Grand potential of free fermions on a three-dimensional net with coordination 3 and 5 at T = 1/2

The infinite net has sites A, B, C and D in each cell (r₁,r₂,r₃). The bonds are A–B, A–B(0,1,0), A–B(0,0,−1), B–C, B–C(−1,0,0), C–D, C–D(0,−1,0), C–D(0,0,−1) and their translates, where a bare letter means cell 0. Spinless fermions hop with the one-particle matrix h, whose elements are −1 on every bond, with site energies 2 measured from the chemical potential. With Boltzmann's constant 1, bound W = 1 − T ln 2 − Ω, where Ω is the grand potential per site.

Bounds are rounded outwards (lower ones down, upper ones up), and the gaps between them come from the printed numbers.

Over h's eigenvalues ε, Ω = ⟨ε⟩/2 − T⟨ln 2cosh(ε/2T)⟩. So W is the mean of g(x) = (1/2) ln cosh(√x) over the spectrum of x = h². As a sum of T ln(1 + x/ν²) over Matsubara frequencies ν, g has derivatives of alternating sign. The absolute entries of h map the site weights (2, 3, 3, 2) to (13, 18, 18, 13), at most 13/2 times as much, so x ≤ 169/4.

Summing the squares in a row of hᵏ gives the diagonal of h²ᵏ.
At A and D, h²: 2² + 3×1² = 7; h⁴: 7² + 3×4² + 12×1² = 109; h⁶: 26² + 3×19² + 12×6² + 7×2² + 22×1² = 2241; h⁸: 109² + 3×88² + 2×37² + 4×36² + 6×34² + 7×16² + 22×8² + 2×5² + 10×3² + 10×2² + 34×1² = 53385.
At B and C, h²: 2² + 5×1² = 9; h⁴: 9² + 5×4² + 14×1² = 175; h⁶: 38² + 2×21² + 3×19² + 14×6² + 11×2² + 22×1² = 3979; h⁸: 175² + 2×104² + 3×88² + 4×38² + 4×37² + 6×36² + 11×16² + 22×8² + 2×5² + 2×4² + 16×3² + 12×2² + 28×1² = 99043.

For k = 0, 1, …, the moments mₖ = ⟨xᵏ⟩ begin 1, 8, 142, 3110, 76214, 2018158, 56652604, 1663938228. The means of (169/4 − x)xᵏ begin 137/4, 196, 5779/2, 110367/2, 2403767/2, 57229143/2.

A Gauss, Radau or Lobatto rule replaces the spectrum by a few weighted nodes with the same moments up to order K, fixing none, one or both ends of x's range as nodes. The others are the roots of a polynomial that is orthogonal under the weight which vanishes at those ends. The rule integrates a Hermite interpolant of g, whose remainder has one sign, so rules with a node at 0 give lower bounds and the others upper bounds.
K = 1: Lobatto gives (137/169) g(0) + (32/169) g(169/4), so W ≥ 0.549.
   Gauss gives g(8), so W ≤ 1.070.
K = 2: Radau gives (39/71) g(0) + (32/71) g(71/4), so W ≥ 0.793.
   Radau gives 0.93765 g(784/137) + 0.062347 g(169/4) ≈ 0.8005 + 0.1810, so W ≤ 0.982.
K = 3: Lobatto gives 0.4960 g(0) + 0.4833 g(5779/392) + 0.02070 g(169/4) ≈ 0 + 0.760 + 0.060, so W ≥ 0.820.
   Gauss, from the roots of 13x² − 329x + 786, gives 0.7331 g(2.671) + 0.2669 g(22.64) ≈ 0.3587 + 0.5425, so W ≤ 0.902.
K = 4: Radau, from the roots of 1179x² − 42023x + 287572, gives 0.4131 g(0) + 0.43664 g(9.237) + 0.15022 g(26.41) ≈ 0 + 0.5127 + 0.3339, so W ≥ 0.846.
   Radau, from the roots of 484395x² − 10589543x + 19734046, gives 0.6761 g(2.057) + 0.3152 g(19.80) + 0.008700 g(169/4) ≈ 0.2692 + 0.5921 + 0.0253, so W ≤ 0.887.
K = 5: Lobatto, from the roots of x² − 30.857x + 173.35, gives 0.3794 g(0) + 0.4130 g(7.386) + 0.2034 g(23.47) + 0.004163 g(169/4) ≈ 0 + 0.419 + 0.422 + 0.012, so W ≥ 0.853.
   Gauss, from the roots of 59403x³ − 2704581x² + 29351914x − 35508140, gives 0.5933 g(1.380) + 0.3255 g(14.72) + 0.08123 g(29.43) ≈ 0.170 + 0.512 + 0.192, so W ≤ 0.874.

Gaps are relative to the last row's midpoint, W ≈ 0.864, and some odd K are skipped.
K | W ≥ | W ≤ | gap/W
6 | 0.859 | 0.871 | 1.4%
7 | 0.8612 | 0.8670 | 0.67%
8 | 0.8629 | 0.8661 | 0.37%
10 | 0.86395 | 0.86489 | 0.11%
12 | 0.86423 | 0.86453 | 0.035%
14 | 0.864312 | 0.864406 | 0.011%
These rules and 14 exact moments took 0.6 s. The high-temperature series begins 2 − 71/12 + 311/9 − 647819/2520 ≈ −226.4, with growing terms. At K = 8, knowing only x ≤ 169/2 gives W ≤ 0.8666, and having no ceiling W ≤ 0.8670, which multiply the gap by 1.2 and 1.3.

The derivatives of ½√x tanh(√x/2T) and of √x alternate too. At K = 14, the first gives the energy −0.09992 ≤ ⟨H − μN⟩ ≤ −0.09918 per site, hence for the entropy s = (⟨H − μN⟩ − Ω)/T, 0.2219 ≤ s ≤ 0.2236. The second gives −0.159 ≤ Ω ≤ −0.132 at T = 0.